Closed-form bounds for a C₂₂H₁₆ hydrocarbon with four hexagons in the Hubbard model

The molecule is C₂₂H₁₆, with the SMILES C=Cc1ccc2cc(C=C)c3cc4ccccc4cc3c2c1. Its 22 carbons, numbered in that order, have one π orbital each, and the 25 bonds are 1–2–…–10, 11–12–…–22, 3–22, 6–21, 8–11, 11–20 and 13–18. The Hamiltonian is H = −t Σ hᵢⱼ + U Σ nᵢ↑nᵢ↓, where hᵢⱼ = Σσ (c†ᵢσ cⱼσ + h.c.) hops along a bond. Here t = 1 and U = 8, so energies are in units of t.

We bracket E₀, the lowest energy of this finite lattice model with 22 π electrons, from the bond graph and its spectrum. Working figures are rounded, while bounds come from interval arithmetic.

Bounds are rounded outwards (lower ones down, upper ones up), and working figures to the nearest. Gaps and percentages come from the printed bounds, and a percentage after “at least” is rounded down.

The graph is bipartite, with the 11 atoms 1, 3, 5, 7, 9, 11, 13, 15, 17, 19 and 21 on one sublattice and 11 on the other, so by Lieb's theorem the ground state has spin 0. Its adjacency matrix A has no zero eigenvalues, and the eigenvalues are ±x, where y = x² solves y¹¹ − 25y¹⁰ + 264y⁹ − … − 49 = 0. So x = 2.52349, 2.21096, 1.95969, 1.59890, 1.53119, 1.27711, 1.16623, 0.88060, 0.83258, 0.63136 and 0.37930. Dropping the repulsion gives E₀ ≥ −2Σx ≥ −29.983.

At half filling the repulsion equals 4Σ(nᵢ − 1)². Shared equally among each atom's bonds, it leaves 25 dimers, whose lowest states are singlets at w/2 − √(w²/4 + 4), with w the mean of 8/degree over the two ends.

degrees | bonds | w | energy ≥
1 and 2 | 2 | 6 | −0.6056
2 and 2 | 4 | 4 | −0.8285
2 and 3 | 14 | 10/3 | −0.9368
3 and 3 | 5 | 8/3 | −1.0704

These add up to −22.9924. Give each atom all of its repulsion and half of each hop. Its d neighbours act as one orbital with hopping √d/2, so that star's lowest energy is 2 − √(4 + d). With two of degree 1, 12 of degree 2 and eight of degree 3, E₀ ≥ −2×0.2361 − 12×0.4495 − 8×0.6458 = −11.0326.

Langer and Mattis's bound splits H − 44 by spin, into two copies of Tσ + 2Σsᵢ(nᵢσ − ½), where Tσ is one spin's hopping and sᵢ = 2nᵢ,−σ − 1 = ±1 is conserved. With s the diagonal matrix of those signs, each is at least −½tr√(A² + 4 − 2(As + sA)). Changing sign on one sublattice reverses only the last term, so by concavity it can be dropped:
E₀ ≥ 44 − tr√(A² + 4) ≈ 44 − 2(3.2199 + 2.9813 + 2.8001 + 2.5606 + 2.5188 + 2.3730 + 2.3152 + 2.1853 + 2.1664 + 2.0973 + 2.0356) = −10.5070, and the certified bound is E₀ ≥ −10.507.

For upper bounds, let the two spins fill the negative levels of −A with opposite staggered potentials ±Δ. At Δ = 3.7, with ω = √(x² + Δ²), each eigenvalue ±x contributes −x²/ω to the hopping energy and Δ/ω to the total staggered moment.

x | eigenvalues | ω | x²/ω | Δ/ω
2.52349 | 2 | 4.4786 | 1.4219 | 0.8262
2.21096 | 2 | 4.3103 | 1.1341 | 0.8584
1.95969 | 2 | 4.1869 | 0.9172 | 0.8837
1.59890 | 2 | 4.0307 | 0.6343 | 0.9180
1.53119 | 2 | 4.0043 | 0.5855 | 0.9240
1.27711 | 2 | 3.9142 | 0.4167 | 0.9453
1.16623 | 2 | 3.8794 | 0.3506 | 0.9538
0.88060 | 2 | 3.8033 | 0.2039 | 0.9728
0.83258 | 2 | 3.7925 | 0.1828 | 0.9756
0.63136 | 2 | 3.7535 | 0.1062 | 0.9857
0.37930 | 2 | 3.7194 | 0.0387 | 0.9948

The hopping energy is −11.9838, and the moment per atom is m = 0.93075. Each atom's double occupancy is (1 − mᵢ²)/4, and uneven moments only lower the total, so this spin-density wave's repulsion is at most 44(1 − m²) ≈ 5.8830, and E₀ ≤ −6.100. A self-consistent unrestricted determinant reaches −6.114, with |n↑ − n↓| = 0.97 (1, 10), 0.94 (2, 4, 5, 7, 9, 12, 14, 15, 16, 17, 19, 22) and 0.91 (3, 6, 8, 11, 13, 18, 20, 21) on the atoms in brackets.

A product of singlets puts the six-electron ground state on the hexagons {3, 4, 5, 6, 21, 22} and {11, 12, 13, 18, 19, 20} (at most −2.0481 each) and the two-electron one on 1–2, 7–8, 9–10, 14–15 and 16–17 (4 − √20 = −0.4721 each). The other eight bonds average to zero, so E₀ ≤ −6.456.

With the product of singlets, −10.507 ≤ E₀ ≤ −6.456, a gap of 63% of that state's binding energy from separate atoms. A matrix-product state of bond dimension 200 reaches −7.929, so at least 36% of that gap is on the upper side. Redoing the closed-form constructions at other U, with Δ retuned (to 0, the free determinant, for U ≤ 2), gives:

U | E₀ ≥ | ≤ spin-density wave | ≤ product of singlets | gap to the best of these
0.5 | −27.401 | −27.232 | −23.378 | 0.62%
1 | −25.137 | −24.482 | −21.009 | 2.7%
2 | −21.411 | −18.982 | −16.999 | 13%
4 | −16.200 | −11.446 | −11.479 | 41%
16 | −5.919 | −3.105 | −3.351 | 77%